Ground-state phase diagram of the hard-core lattice gas on the fcc lattice

The infinite fcc lattice consists of the integer points (x, y, z) with x + y + z even, with metric R² = x² + y² + z². Each site has an occupation n = 0 or 1, and H = Σ V nᵢnⱼ − Σ μ nᵢ, counting each pair once, with couplings labelled by symmetry class. No two particles may form a pair of class 1, 2, 3 or 4.

class | R² | example | pairs per site
1 | 2 | (0,0,0) to (1,1,0) | 6
2 | 4 | (0,0,0) to (2,0,0) | 3
3 | 6 | (0,0,0) to (2,1,1) | 12
4 | 8 | (0,0,0) to (2,2,0) | 6
5 | 10 | (0,0,0) to (3,1,0) | 12
7 | 14 | (0,0,0) to (3,2,1) | 24

Bound the ground-state energy per site, E₀, for all real V₅, V₇ and μ.

With spatial averages θ = ⟨n⟩ and P = ⟨nᵢnⱼ⟩, the energy per site is E = −μθ + 12V₅P₅ + 24V₇P₇. An inequality that holds in every state of a small cluster can be averaged over all the cluster's symmetry images. That makes it a linear constraint on these moments in any configuration, periodic or not. Below, a, b, c, … are the values on a cluster's sites, in order, and brackets give the classes of their pairs.

On the 5-site cluster a (1,0,−1), b (0,0,0), c (2,0,0), d (1,3,0), e (1,0,1) [ab, ac, ae, bc, be, ce excluded; ad, bd, cd, de in class 5], the integer N = a+b+c−d+e has ⟨N⟩ = 3θ and ⟨N²⟩ = 5θ − 8P₅, so N(N−1) ≥ 0 gives L₁ = θ − 4P₅ ≥ 0.
On the 7-site cluster a (1,0,−1), b (0,1,−1), c (2,0,0), d (0,2,0), e (3,3,0), f (1,0,1), g (0,1,1), add these lines, whose means follow the arrows:
  e → θ
  −(ce + de) → −2P₅
  −(ae + be + ef + eg) → −4P₇
Over 14 allowed states the least sum is 0, so L₂ = θ − 2P₅ − 4P₇ ≥ 0.
On a (2,−1,−1), b (1,0,−1), c (0,1,−1), d (−1,2,−1), e (1,−1,0), f (2,0,0), g (−1,1,0), k (0,2,0), l (0,−1,1), m (−1,0,1), o (2,1,1), p (1,2,1), r (−1,−1,2), s (0,0,2), t (1,1,2), u (2,2,2), add:
  a + d + r + u → 4θ
  −(ag + ak + am + ap + as + at + br + bu + cr + cu + de + df + dl + do + ds + dt + eu + fr + gu + kr + lu + mu + or + pr) → −24P₇
Over 76 allowed states the least sum is 0, so L₃ = θ − 6P₇ ≥ 0.
On a (1,0,−1), b (0,1,−1), c (1,−1,0), d (0,0,0), e (2,0,0), f (−1,1,0), g (1,1,0), k (0,2,0), l (2,2,0), m (0,−1,1), o (−1,0,1), p (1,0,1), r (0,1,1), s (2,1,1), t (1,2,1), u (0,0,2), v (2,0,2), w (1,1,2), β (0,2,2), γ (2,2,2), add:
  3γ − (a + b + c + d + e + f + g + k + l + m + o + p + r + s + t + u + v + w + β) → −16θ
  au + av + aw + bu + bw + bβ + ck + cl + ct + ef + eo + fl + fs + km + mt + mβ + os + ov → 18P₅
  aβ + bv + cβ + fv + lm + lo − 3(aγ + bγ + cγ + fγ + mγ + oγ) → −12P₇
  eβ + kv + lu − 3dγ → 0, in a further class 6, with R² = 12
Over 55 allowed states the least sum is −1, so L₄ = 1 − 16θ + 18P₅ − 12P₇ ≥ 0.
On a (1,0,−1), b (0,1,−1), c (2,1,−1), d (1,−1,0), e (0,0,0), f (2,0,0), g (−1,1,0), k (1,1,0), l (3,1,0), m (0,2,0), o (2,2,0), p (0,−1,1), r (2,−1,1), s (−1,0,1), t (1,0,1), u (3,0,1), v (0,1,1), w (2,1,1), β (1,2,1), γ (0,0,2), ζ (2,0,2), η (1,1,2), κ (0,2,2), ξ (2,2,2), add:
  b + c + p + r − (g + l + s + u) − 2(a + d + e + f + k + m + o + t + v + w + β + γ + ζ + η + κ + ξ) → −32θ
  2(aγ + aζ + aη + dm + do + dβ) + el + eu + fg + fs + go + gw + lm + lv + sw + sζ + uv + uγ − (bγ + bη + bκ + cζ + cη + cξ + mp + or + pβ + pκ + rβ + rξ) − 2(bl + cg + pu + rs) → 4P₅
  3(bξ + cκ + gζ + gξ + lγ + lκ + mu + os + pξ + rκ + sξ + uκ) + 2(aκ + aξ + dκ + dξ) − (bζ + cγ + mr + op) → 40P₇
  2(eξ + fκ + mζ + oγ) − 4(br + cp) → 0, in class 6
Over 113 allowed states the least sum is −2, so L₅ = 1 − 16θ + 2P₅ + 20P₇ ≥ 0.
On a (1,0,−1), b (0,1,−1), c (2,1,−1), d (1,2,−1), e (1,−1,0), f (0,0,0), g (2,0,0), k (−1,1,0), l (1,1,0), m (3,1,0), o (0,2,0), p (2,2,0), r (0,−1,1), s (2,−1,1), t (−1,0,1), u (1,0,1), v (3,0,1), w (0,1,1), β (2,1,1), γ (1,2,1), ζ (1,−1,2), η (0,0,2), κ (2,0,2), ξ (1,1,2), π (0,2,2), ρ (2,2,2), add:
  10(π + ρ) − 2(d + k + m + t + v + ζ) − 4(a + b + c + e + f + g + l + o + p + r + s + u + w + β + γ + η + κ + ξ) → −64θ
  4(aη + aκ + aξ + bη + bξ + cκ + cξ + eo + ep + eγ + or + ps + rγ + sγ) + 2(aζ + bm + ck + de + dξ + fm + fv + gk + gt + kp + kβ + mo + mw + rv + st + tβ + tκ + vw + vη + γζ) + bπ + cρ + rπ + sρ → 100P₅
  4(bκ + cη + os + pr) + 2(bv + bζ + ct + cζ + dr + ds + dη + dκ + ks + kκ + mr + mη + ov + oζ + pt + pζ) − 10(aπ + aρ + bρ + cπ + eπ + eρ + rρ + sπ) − 11(kρ + mπ + tρ + vπ) → −76P₇
  4(bs + cr + oκ + pη) + dt + dv + kζ + mζ − 10(fρ + gπ) → 0, in class 6
Over 168 allowed states the least sum is −4, so L₆ = 1 − 16θ + 25P₅ − 19P₇ ≥ 0.
On the sites of L₆, add:
  10(π + ρ) − 2(d + k + m + t + v + ζ) − 4(a + b + c + e + f + g + l + o + p + r + s + u + w + β + γ + η + κ + ξ) → −64θ
  4(aη + aκ + aξ + bη + bξ + cκ + cξ + eo + ep + eγ + or + ps + rγ + sγ) + 2(aζ + bm + bπ + ck + cρ + de + dξ + fm + fv + gk + gt + kp + kβ + mo + mw + rv + rπ + st + sρ + tβ + tκ + vw + vη + γζ) + dπ + dρ + ζπ + ζρ → 108P₅
  4(bκ + cη + os + pr) + 2(bv + bζ + ct + cζ + dr + ds + dη + dκ + ks + kκ + mr + mη + ov + oζ + pt + pζ) − 10(aπ + aρ + bρ + cπ + eπ + eρ + rρ + sπ) − 12(kρ + mπ + tρ + vπ) → −80P₇
  4(bs + cr + oκ + pη) + dt + dv + kζ + mζ − 10(fρ + gπ) → 0, in class 6
Over 168 allowed states the least sum is −4, so L₇ = 1 − 16θ + 27P₅ − 20P₇ ≥ 0.
On the sites of L₆, add:
  6(π + ρ) − (d + k + m + t + v + ζ) − 2(a + b + c + e + f + g + l + o + p + r + s + u + w + β + γ + η + κ + ξ) → −30θ
  2(aη + aκ + aξ + bη + bξ + cκ + cξ + eo + ep + eγ + or + ps + rγ + sγ) + aζ + bm + bπ + ck + cρ + de + dξ + fm + fv + gk + gt + kp + kβ + mo + mw + rv + rπ + st + sρ + tβ + tκ + vw + vη + γζ → 52P₅
  2(bκ + cη + os + pr) + bv + bζ + ct + cζ + dr + ds + dη + dκ + ks + kκ + mr + mη + ov + oζ + pt + pζ − 6(aπ + aρ + bρ + cπ + eπ + eρ + rρ + sπ) − 7(kρ + mπ + tρ + vπ) → −52P₇
  2(bs + cr + oκ + pη) + dt + dv + kζ + mζ − 6(fρ + gπ) → 0, in class 6
Over 168 allowed states the least sum is −2, so L₈ = 1 − 15θ + 26P₅ − 26P₇ ≥ 0.

These, with the obvious P₅ ≥ 0 and P₇ ≥ 0, enclose a polytope with 7 vertices. As E is linear, its least value at a vertex bounds E₀ from below.

vertex | k with Lₖ = 0 | θ | P₅ | P₇ | E
I | 1, 2, 3 | 0 | 0 | 0 | 0
II | 1, 2, 4, 5 | 1/13 | 1/52 | 1/104 | (3V₅ + 3V₇ − μ)/13
III | 2, 3, 4, 6, 8 | 1/15 | 1/90 | 1/90 | (2V₅ + 4V₇ − μ)/15
IV | 4, 5, 6, 7 | 1/16 | 0 | 0 | −μ/16
V | 1, 5 | 2/31 | 1/62 | 0 | (6V₅ − 2μ)/31
VI | 6, 7, 8 | 1/17 | 1/221 | 2/221 | (12V₅ + 48V₇ − 13μ)/221
VII | 3, 7, 8 | 3/58 | 0 | 1/116 | (12V₇ − 3μ)/58

Periodic structures realize these:
I: the empty lattice.
II: particles only where 4x − y + 3z ≡ 0 mod 13 (13-site cell, space group R-3).
III: particles only where 6x + 5y + 3z ≡ 0 mod 15 (15-site cell, space group I4/m).
IV: particles only at (0,0,0), with periods (2,2,2), (2,−2,2), (−2,2,2) (16-site cell, space group Im-3m).

No structure was found for V, VI or VII, so the bounds do not meet everywhere. At μ = 0, V₅ = 1, V₇ = −1, for example, VII and III give −6/29 ≤ E₀ ≤ −2/15, a gap of 55% of the range of the realized vertices' energies, −2/15 to 0. A structure found away from the vertices narrows this gap. A realized vertex is a ground state wherever no adjacent vertex (in brackets) is lower:
I: 3V₅ + 3V₇ ≥ μ (II), 2V₅ + 4V₇ ≥ μ (III), μ ≤ 0 (IV), 3V₅ ≥ μ (V), 4V₇ ≥ μ (VII).
II: μ ≥ 3V₅ + 3V₇ (I), 7V₇ + 2μ ≥ 19V₅ (III), μ ≥ 16V₅ + 16V₇ (IV), 5μ ≥ 15V₅ + 93V₇ (V).
III: μ ≥ 2V₅ + 4V₇ (I), 19V₅ ≥ 7V₇ + 2μ (II), μ ≥ 32V₅ + 64V₇ (IV), 13μ ≥ 131V₅ + 82V₇ (VI), 13μ ≥ 116V₅ + 52V₇ (VII).
IV: μ ≥ 0 (I), 16V₅ + 16V₇ ≥ μ (II), 32V₅ + 64V₇ ≥ μ (III), 96V₅ ≥ μ (V), 192V₅ + 768V₇ + 13μ ≥ 0 (VI), 96V₇ + 5μ ≥ 0 (VII).

The last table starts from the box in which each moment has its own range, and admits the Lₖ by cluster size. It counts the region's vertices and those that a structure realizes. The searches whose results were kept took 0.6 s, with candidate clusters and inequalities already listed.

inequalities | vertices | realized | relative volume
none | 8 | 1 | 268000
up to 5 sites | 6 | 1 | 33500
up to 7 sites | 5 | 1 | 4190
up to 16 sites | 6 | 1 | 3570
up to 20 sites | 6 | 4 | 1.17
up to 24 sites | 6 | 4 | 1.02
up to 26 sites | 7 | 4 | 1.00